48 bosons on Haldane's sphere at 2l = 14 with V₀ and V₂ repulsion

N = 48 bosons share the 15 orbitals of one Landau level on a sphere, a finite shell with l = 7. That is the value 2l = (1/3) N − 2 of the Read–Rezayi ν = 3 state. With n_m the number of pairs of angular momentum 2l − m (m even), and Haldane's pseudopotentials V_m as coefficients,
H = n₀ + 0.25 n₂.
Bound the ground-state energy E.

Bounds are rounded outwards (lower ones down, upper ones up), and the certificate's constant down. Gaps come from the printed numbers, and the shares of the excess are rounded to sum to 100%.

The 8 numbers n_m ≥ 0 sum to 1128. Spread evenly over the pair states they give 331.35, the mean energy of all 2.9×10¹³ states. The occupations 9 0 0 1 0 0 0 28 0 0 0 1 0 0 9 of the L_z orbitals give E ≤ 246.83. An unrestricted condensate (0.1 s) gives E ≤ 253.23. Gaps to the best upper bound are given as shares of the 84.52 gained below that mean.

Minimizing ⟨H⟩ over mean n_m, under conditions that every state obeys, bounds E from below. The rank-k density multipole has the square G_k = 48 + 2 Σ R_k(m) n_m ≥ 0, where the 6j symbol in R_k(m) = 15(−1)^m{7 7 14−m; 7 7 k} makes it a polynomial in x = (14 − m)(15 − m)/112 − 1: R₁ = x, R₂ = (336 x² + 3 x − 112)/221.
The G_k with k ≤ 1 leave the bound at the trivial 0.
With G₁ and G₂ alone, the minimum 155.63 has n₂ ≈ 622.56, n₄ ≈ 241.18 and n₁₄ ≈ 264.27, where R₂ ≈ −0.267, −0.507, 1.000 and G₁ = G₂ = 0. Dually, with rounded multipliers, every V_m ≥ 0.1534 + 0.4409 R₁ + 0.2874 R₂, and Σ R_k n_m ≥ −24, so E ≥ 1128·0.1534 − 24·0.7283 ≥ 155.55.
With G₁, …, G₃ alone, the minimum 222.44 has n₀ ≈ 222.45, n₄ ≈ 680.24, n₁₀ ≈ 53.91 and n₁₂ ≈ 171.39, where R₃ ≈ 0.446, 0.004, −0.137, −0.693 and G₁ = G₂ = G₃ = 0. Dually, again with rounded multipliers, every V_m ≥ 0.2197 + 0.5024 R₁ + 0.4172 R₂ + 0.1379 R₃, so E ≥ 1128·0.2197 − 24·1.0575 ≥ 222.44.
With G₁, …, G₆ alone, the minimum 224.93 has n₀ ≈ 209.60, n₂ ≈ 61.33, n₄ ≈ 588.61, n₈ ≈ 112.90, n₁₀ ≈ 28.80 and n₁₄ ≈ 126.77, where R₆ ≈ 0.055, 0.400, −0.333, 0.191, −0.431, 1.000 and G₁ = G₂ = G₃ = G₅ = G₆ = 0.
With G₁, …, G₈ alone, the minimum 226.81 has n₀ ≈ 170.94, n₂ ≈ 223.51, n₄ ≈ 390.58, n₈ ≈ 187.22, n₁₀ ≈ 80.16 and n₁₂ ≈ 75.60, where R₇ ≈ 0.020, 0.354, −0.182, −0.360, 0.274, 0.133 and G₁ = G₂ = G₃ = G₆ = G₇ = 0.
Each row gives the bound, and the multipole that its minimum violates most, both from unrounded n_m.
conditions | E ≥ | gap | worst multipole | time
G_k, k ≤ 1 | 0.00 | 292% | G₂ = −1090 | <1 ms
G_k, k ≤ 2 | 155.63 | 108% | G₃ = −1053 | <1 ms
G_k, k ≤ 3 | 222.44 | 29% | G₆ = −400 | <1 ms
G_k, k ≤ 4 | 222.44 | 29% | G₆ = −400 | <1 ms
G_k, k ≤ 5 | 222.44 | 29% | G₆ = −400 | <1 ms
G_k, k ≤ 6 | 224.93 | 26% | G₇ = −434 | 1 ms
G_k, k ≤ 8 | 226.81 | 24% | all ≥ 0 | 1 ms

A rounded certificate for the full linear program subtracts
0.2472 G₁ + 0.2052 G₂ + 0.0755 G₃ + 0.0096 G₆ + 0.0045 G₇
from H, leaving the constant −26.016000 and pair energies ≥ 0.224079. So E ≥ 1128·0.224079 − 26.016000 ≥ 226.74. The best trial state's excess of 20.09 over that sits, by unrounded values, in G₁ (39%), G₂ (30%), G₃ (15%), n₆ (10%) and G₆ (4%), with the other 2% in smaller terms. The unrounded certificate, which isn't printed, proves the stronger 226.81.

In all, 226.81 ≤ E ≤ 246.83, with the lower bound from the unrounded certificate.

The mean n_m at each optimum, and the structure factor from all the unrounded n_m (uncertified):
m | x | spread evenly | linear program | best trial
0 | 0.88 | 272.60 | 170.94 | 200.58
2 | 0.39 | 235.00 | 223.51 | 185.00
4 | −0.02 | 197.40 | 390.58 | 355.68
6 | −0.36 | 159.80 | 0 | 156.26
8 | −0.63 | 122.20 | 187.22 | 51.49
10 | −0.82 | 84.60 | 80.16 | 74.81
12 | −0.95 | 47.00 | 75.60 | 68.06
14 | −1.00 | 9.40 | 0 | 36.13
G_k/48 for k = 1, …, 12, linear program: 0, 0, 0, 5.15, 6.54, 0, 0, 6.74, 9.94, 2.69, 3.23, 3.17.
Best trial: 0.66, 0.61, 0.84, 9.04, 1.45, 1.51, 1.85, 5.22, 4.98, 7.07, 4.11, 3.87.

Adding ⟨H⟩ ≤ 246.83 and extremizing each quantity proves that every ground state has 136.41 ≤ ⟨n₀⟩ ≤ 227.04, 79.19 ≤ ⟨n₂⟩ ≤ 417.09, ⟨G₄⟩ ≤ 639.87 and G₁ ≤ 81.0. As L(L + 1) = 56 G₁, its angular momentum is L ≤ 66, out of a possible 336.